Quenched free energy of a disordered antiferromagnetic Ising chain in a field

Ising spins ± sit on an infinite chain. A step adds a spin, with weight x if it differs from the last one, times u if it is +. Steps are independently of type A with x = 6 or B with x = 2, equally likely, and u = 2 throughout. Bound γ = lim ⟨ln Z⟩/N = −βf per step.

Bounds are rounded outwards (lower ones down, upper ones up), as are the least and greatest ratios below. Gaps come from the printed numbers.

The state is the last spin, + or −. From the old state (row) to the new (column), the transfer matrices are A = [2 6; 12 1] and B = [2 2; 4 1].

By Jensen, averaging Z itself bounds γ from above: (1/2)A + (1/2)B = [2 4; 8 1] has the characteristic polynomial λ² − 3λ − 30 and top eigenvalue (3 + √129)/2 ≈ 7.1789, so γ ≤ 1.9712. Multiplying each type's matrix by some c > 0 only adds ⟨ln c⟩ to γ, but can improve this annealed bound (Morita). Annealing shifts the types' frequencies to 0.696 and 0.304, and c = (3, 7) counters that. It gives [10 16; 32 5], with eigenvalue (15 + √2073)/2 ≈ 30.2651, and subtracting (1/2) ln 3 + (1/2) ln 7 leaves γ ≤ 1.8878. Such weights on runs of 2, 3 and 4 steps give 1.8876840, 1.8876835 and 1.8876833. From below, ln Z is convex in the entries' logarithms, so each entry may be replaced by its geometric mean: [2 3.4641; 6.9282 1] has eigenvalue 6.4244, and γ ≥ 1.8601.

End the product of matrices with the column e = (3, 4), which doesn't change γ. A step M after the k steps W multiplies Z by a weighted mean of the ratios of WMe's components to We's, whatever came earlier. So the mean logarithms of the least and greatest ratio bound γ.
k = 0: Ae = (30, 40): 10; Be = (14, 16): 4 to 14/3. So (1/2) ln 10 + (1/2) ln 4 ≤ γ ≤ (1/2) ln 10 + (1/2) ln(14/3), or 1.844 ≤ γ ≤ 1.922.
k = 1: AAe = (300, 400): 10; ABe = (124, 184): 62/15 to 23/5; BAe = (140, 160): 10; BBe = (60, 72): 30/7 to 9/2. So (1/2) ln 10 + (1/4) ln(62/15) + (1/4) ln(30/7) ≤ γ ≤ (1/2) ln 10 + (1/4) ln(23/5) + (1/4) ln(9/2), or 1.869 ≤ γ ≤ 1.909.
k = 2: AAAe = (3000, 4000): 10; AABe = (1352, 1672): 209/50 to 338/75; ABAe = (1240, 1840): 10; ABBe = (552, 792): 99/23 to 138/31; BAAe = (1400, 1600): 10; BABe = (616, 680): 17/4 to 22/5; BBAe = (600, 720): 10; BBBe = (264, 312): 13/3 to 22/5. So 1.876 ≤ γ ≤ 1.897.
k = 3: AAAAe = (30000, 40000): 10; AAABe = (12736, 17896): 4.245 to 4.474; AABAe = (13520, 16720): 10; AABBe = (5856, 7416): 732/169 to 927/209; ABAAe = (12400, 18400): 10; ABABe = (5312, 8072): 664/155 to 4.387; ABBAe = (5520, 7920): 10; ABBBe = (2400, 3480): 100/23 to 145/33; BAAAe = (14000, 16000): 10; BAABe = (6048, 7080): 108/25 to 177/40; BABAe = (6160, 6800): 10; BABBe = (2688, 3000): 48/11 to 75/17; BBAAe = (6000, 7200): 10; BBABe = (2592, 3144): 108/25 to 131/30; BBBAe = (2640, 3120): 10; BBBBe = (1152, 1368): 48/11 to 57/13. The unrounded ratios give 1.883 ≤ γ ≤ 1.894.

Gaps are relative to the plain annealed bound's excess over the last row's midpoint, 0.0835.
k | sequences | γ ≥ | γ ≤ | gap | time
3 | 16 | 1.883 | 1.894 | 13% | <0.01 s
4 | 32 | 1.8848 | 1.8900 | 6.2% | <0.01 s
5 | 64 | 1.8865 | 1.8892 | 3.2% | <0.01 s
6 | 128 | 1.8869 | 1.8883 | 1.7% | <0.01 s
7 | 256 | 1.88738 | 1.88806 | 0.81% | <0.01 s
8 | 512 | 1.88749 | 1.88784 | 0.42% | <0.01 s
10 | 2,048 | 1.887634 | 1.887723 | 0.11% | 0.01 s
12 | 8,192 | 1.887670 | 1.887694 | 0.029% | 0.03 s
14 | 32,768 | 1.8876799 | 1.8876859 | 0.0072% | 0.2 s
16 | 131,072 | 1.8876823 | 1.8876839 | 0.0019% | 0.7 s
18 | 524,288 | 1.88768299 | 1.88768339 | 0.00048% | 2 s

The periodic chain AB = [28 10; 28 25] grows at 1.8841 per step, below γ. Long pure stretches, with eigenvalues 10 and (3 + √33)/2, give 1.8889, above γ.